Testing a local energy with a kink for a quadratic-plus-quartic potential on the line

(a) A particle on the line has H = −d²/dx² + V with V = 4x⁴ − x²/2 (ħ²/2m = 1). E₀ is its lowest energy. It is claimed that ξ = exp(|x|/4 − x²) has Hξ/ξ ≥ C = 41/30 for x ≠ 0, and hence that E₀ ≥ C. Check the argument and its conclusion.
(b) As in (a), with ξ = exp(|x| − 37x²/24) and C = 52/25.
(c) As in (a), with ξ = exp(2|x| − 53x²/24) and C = 2/5.

Bounds are rounded outwards (lower ones down, upper ones up). Gaps and percentages come from the rounded numbers as printed.

(a) The ground state has no node, so work among even states. By symmetry all formulas are written for x > 0.

With W = −ξ′/ξ = 2x − 1/4 and U = V + W′ − W²,
  W′ = 2 and W² = 4x² − x + 1/16
  U = 4x⁴ − 9x²/2 + x + 31/16
  U − 41/30 = 4x⁴ − 9x²/2 + x + 137/240 = x(x − 2/3)²(4x + 16/3) + (5/6)(x − 37/45)² + 29/3888 ≥ 0
so the premise is right. But W jumps from 1/4 to −1/4 at the origin, which adds −(1/2)δ(x) to U. The argument proves only H + (1/2)δ(x) ≥ 41/30.

Let E₁ be the next level in this sector. The harmonic potential V₀ = 9x² has levels eₙ = 3(4n + 1). Since
  V − V₀ + 17/3 = 4x⁴ − 19x²/2 + 17/3 = 4(x² − 19/16)² + 5/192 ≥ 0
min–max gives E₁ ≥ 15 − 17/3 = 28/3. If E₁ ≥ ρ, then (H − E₀)(H − ρ) ≥ 0, so a state of mean energy η < ρ and variance σ² gives Temple's bounds η − σ²/(ρ − η) ≤ E₀ ≤ η.

For ψ = φ = e^(−5x²/4), (H − 5/2)ψ = (4x⁴ − 27x²/4)φ. Averaging over the normalized φ², ⟨xⁿ⁺²⟩/⟨xⁿ⟩ = (n + 1)/5, so ⟨x²⟩ = 1/5, ⟨x⁴⟩ = 3/25, ⟨x⁶⟩ = 3/25 and ⟨x⁸⟩ = 21/125. Then
  (ψ, (H − 5/2)ψ) = ⟨4x⁴ − 27x²/4⟩ = 12/25 − 27/20 = −87/100
  ‖(H − 5/2)ψ‖² = ⟨16x⁸ − 54x⁶ + 729x⁴/16⟩ = 336/125 − 162/25 + 2187/400 = 3351/2000
so η = 5/2 − 87/100 = 163/100 and σ² = 3351/2000 − (87/100)² = 4593/5000. Thus E₀ ≥ 163/100 − (4593/5000)/(28/3 − 163/100) = 69827/46220 > 1.510. That exceeds C, so the conclusion happens to be true.

So 1.510 ≤ E₀ ≤ 1.630, a gap of 7.6% of the zero-point energy (1.58). Numerically (uncertified) E₀ ≈ 1.5670. On the same scale the lower bound misses it by 3.6%, and the upper by 4.0%. C ≈ 1.3667 lies below the numerical E₀ by 13% of that scale.

(b) With W = −ξ′/ξ = 37x/12 − 1 and U = V + W′ − W²,
  W′ = 37/12 and W² = 1369x²/144 − 37x/6 + 1
  U = 4x⁴ − 1441x²/144 + 37x/6 + 25/12
  U − 52/25 = 4x⁴ − 1441x²/144 + 37x/6 + 1/300 = x(x − 11/12)²(4x + 22/3) + 11x²/144 + x/216 + 1/300 ≥ 0
so the premise is right. But W jumps from 1 to −1 at the origin, which adds −2δ(x) to U. The argument proves only H + 2δ(x) ≥ 52/25.

The state ψ = e^(−ax²/2) has ⟨xⁿ⁺²⟩/⟨xⁿ⟩ = (n + 1)/(2a), and kinetic energy a/2. So ⟨H⟩ = a/2 + 3/a² − 1/(4a), which has a minimum near a = 2.22, and a = 2 gives E₀ ≤ 1 + 3/4 − 1/8 = 13/8 = 1.625. That is less than C, so the conclusion is false.

A valid lower bound. For real W(x), integrating ‖ψ′ + Wψ‖² by parts gives H = A†A + U, with A = d/dx + W and U = V + W′ − W² (W(0) = 0 leaves no boundary term). As A†A ≥ 0, E₀ ≥ inf U, and a number lies under U if the difference can be written with no negative term. With W = bx² + ax, U = (4 − b²)x⁴ − 2abx³ − (a² + 1/2)x² + 2bx + a, and inf U is largest near a = 1.37 and b = 0.754. For W = 5x²/8 + 11x/8,
  W′ = 5x/4 + 11/8 and W² = 25x⁴/64 + 55x³/32 + 121x²/64
  U = 231x⁴/64 − 55x³/32 − 153x²/64 + 5x/4 + 11/8
  U − 4/3 = (x − 2/3)²(231x²/64 + 99x/32 + 3/32) + 7x²/192 ≥ 0
so E₀ ≥ 4/3 > 1.333.

So 1.333 ≤ E₀ ≤ 1.625, a gap of 18% of the zero-point energy (1.58). Numerically (uncertified) E₀ ≈ 1.5670. On the same scale the lower bound misses it by 15%, and the upper by 3.7%. C = 2.08 lies above the numerical E₀ by 32% of that scale.

(c) With W = −ξ′/ξ = 53x/12 − 2 and U = V + W′ − W²,
  W′ = 53/12 and W² = 2809x²/144 − 53x/3 + 4
  U = 4x⁴ − 2881x²/144 + 53x/3 + 5/12
  U − 2/5 = 4x⁴ − 2881x²/144 + 53x/3 + 1/60 = x(x − 13/10)²(4x + 52/5) + 983x²/3600 + 34x/375 + 1/60 ≥ 0
so the premise is right. But W jumps from 2 to −2 at the origin, which adds −4δ(x) to U. The argument proves only H + 4δ(x) ≥ 2/5.

With W = ax, U = 4x⁴ − (a² + 1/2)x² + a, and inf U is largest near a = 1.48. For W = x,
  W′ = 1 and W² = x²
  U = 4x⁴ − 3x²/2 + 1
  U − 5/6 = 4x⁴ − 3x²/2 + 1/6 = 4(x² − 3/16)² + 5/192 ≥ 0
so E₀ ≥ 5/6 > 0.8333. That exceeds C, so the conclusion happens to be true.

Upper bound. The mean energy of any trial state is at least E₀. The state ψ = e^(−ax²/2) has ⟨xⁿ⁺²⟩/⟨xⁿ⟩ = (n + 1)/(2a), and kinetic energy a/2. So ⟨H⟩ = a/2 + 3/a² − 1/(4a), which has a minimum near a = 2.22, and a = 2 gives E₀ ≤ 1 + 3/4 − 1/8 = 13/8 = 1.625.

A more flexible state does better. Take ψ = (1 + x²)φ with φ = e^(−7x²/4), so that ψ′/φ = −7x³/2 − 3x/2. Averaging over the normalized φ², ⟨xⁿ⁺²⟩/⟨xⁿ⟩ = (n + 1)/7, so ⟨x²⟩ = 1/7, ⟨x⁴⟩ = 3/49, ⟨x⁶⟩ = 15/343 and ⟨x⁸⟩ = 15/343. Then
  norm = ⟨x⁴ + 2x² + 1⟩ = 3/49 + 2/7 + 1 = 66/49
  kinetic = ⟨49x⁶/4 + 21x⁴/2 + 9x²/4⟩ = 15/28 + 9/14 + 9/28 = 3/2
  potential = ⟨4x⁸ + 15x⁶/2 + 3x⁴ − x²/2⟩ = 60/343 + 225/686 + 9/49 − 1/14 = 211/343
and E₀ ≤ (3/2 + 211/343)/(66/49) = 1451/924 < 1.5704.

So 0.8333 ≤ E₀ ≤ 1.5704, a gap of 47% of the zero-point energy (1.58). Numerically (uncertified) E₀ ≈ 1.56697. On the same scale the lower bound misses it by 46%, and the upper bounds 1.6250 and 1.5704 by 3.7% and 0.22%. C = 0.4 lies below the numerical E₀ by 74% of that scale.